Consistent marginals for the spin-1 XX two-sublattice chain with a staggered field along z

Each cell n ∈ ℤ has spins aₙ and bₙ of length 1 (ħ = 1), and

H = Σₙ [aˣₙbˣₙ + aʸₙbʸₙ + bˣₙaˣₙ₊₁ + bʸₙaʸₙ₊₁ + 0.25 aᶻₙ − 0.25 bᶻₙ].

Bound the ground-state energy per cell, e, by requiring a cluster's density matrix to look translation invariant.

Gaps and percentages come from the printed, rounded numbers, unless stated otherwise.

On the consecutive sites a₁, b₁, a₂, b₂ (written a₁…b₂), sharing each term equally among its copies gives

K = (1/2) (aˣ₁bˣ₁ + aʸ₁bʸ₁ + aˣ₂bˣ₂ + aʸ₂bʸ₂) + bˣ₁aˣ₂ + bʸ₁aʸ₂ + (1/8) (aᶻ₁ + aᶻ₂) − (1/8) (bᶻ₁ + bᶻ₂),

whose translates add up to H. The lowest sectors of K begin at −2.4110 for total Sᶻ = 0 (19 states), −2.297 for ±1 (16) and −1.943 for ±2 (10). So e ≥ −2.4110 (bounds are verified and rounded outwards). Averaged over translations, the true state has the same reduced density matrix (marginal) on a₁b₁ and a₂b₂, and minimizing ⟨K⟩ under that condition raises the bound to −2.3853. To see what matters, each row below requires one more operator to have the same mean on all its copies in the cluster. Each was picked for its gain and simplicity, from up to 13 tried at that step.

operator | copies' means in the previous optimal density matrix | e ≥ | part of the full gain so far | lost if only this row is dropped (from unrounded values)
aᶻₙ | −0.34, −0.12 | −2.3997 | 44% | 41%
bᶻₙ | 0.10, 0.28 | −2.3922 | 73% | 41%
(aᶻₙ)² | 0.440, 0.505 | −2.3883 | 88% | 12%
(bᶻₙ)² | 0.508, 0.450 | −2.3853 | 100% | 12%

The multipliers of these conditions add terms that cancel between translates. Rounded, they give the certificate

K′ = 0.5 (aˣ₁bˣ₁ + aʸ₁bʸ₁) + 0.5 (aˣ₂bˣ₂ + aʸ₂bʸ₂) + bˣ₁aˣ₂ + bʸ₁aʸ₂ + 0.25 aᶻ₂ − 0.2 bᶻ₁ − 0.05 bᶻ₂ − 0.1 (aᶻ₁)² + 0.1 (aᶻ₂)² + 0.1 (bᶻ₁)² − 0.1 (bᶻ₂)².

The lowest sectors of K′ begin at −2.285 for total Sᶻ = −1, −2.3864 for 0 and −2.324 for 1. So e ≥ −2.3864. The last row's −2.3853 uses the multipliers before rounding, in a separate certificate.

Matrix-product states of bond dimension χ give e ≤ −2.245 (χ = 2), −2.266 (χ = 4) and −2.270 (χ = 8 to 32). The best product state found has −2.031, so the correlation energy is about 0.239. The table's three lower bounds impose no condition, equal means for the terms of H, and equal marginals. The gap from the third to −2.270 is given relative to the correlation energy.

best cluster tried of each length | states | no condition | terms of H | marginals | gap | time
a₁b₁a₂ | 27 | −2.479 | −2.479 | −2.479 | 87% | 0.4 s
a₁…b₂ | 81 | −2.4110 | −2.3922 | −2.3853 | 48% | 0.1 s
a₁…a₃ | 243 | −2.377 | −2.344 | −2.337 | 28% | 0.3 s
a₁…b₃ | 729 | −2.358 | −2.323 | −2.321 | 21% | 1 s

Hence −2.321 ≤ e ≤ −2.270. The lower bound comes from the marginals on a₁…b₃, by a separate certificate that is not printed. On a₁…b₃, operators outside H close 4% of the gap left at −2.323.

uncertified mean | optimum on 4 spins | on 6 | trial state
aˣₙbˣₙ + aʸₙbʸₙ | −1.153 | −1.121 | −1.097
bˣₙaˣₙ₊₁ + bʸₙaʸₙ₊₁ | −1.153 | −1.121 | −1.097
aᶻₙ | −0.160 | −0.157 | −0.155
bᶻₙ | 0.160 | 0.157 | 0.155
(aᶻₙ)² | 0.493 | 0.496 | 0.499
(bᶻₙ)² | 0.493 | 0.496 | 0.499

The optimum has entropy under 0.01 bits on a₁…b₂ but 1.66 on a₁b₁, a drop that no translation-invariant state can have. On a₁…b₃ the drop is 1.8 bits.

With coefficient g on O = −aᶻₙ + bᶻₙ, equal marginals within a₁…b₃ and freshly optimized trial states with χ ≤ 16 give:

g | e ≥ | e ≤ | product state | gap | ⟨O⟩ at the optimum | in the trial state
−0.125 | −2.291 | −2.241 | −2.008 | 21% | 0.156 | 0.154
−0.25 | −2.321 | −2.270 | −2.031 | 21% | 0.314 | 0.310
−0.375 | −2.370 | −2.319 | −2.070 | 20% | 0.474 | 0.472
−0.5 | −2.439 | −2.389 | −2.125 | 19% | 0.636 | 0.649
−0.75 | −2.639 | −2.597 | −2.281 | 13% | 0.960 | 1.012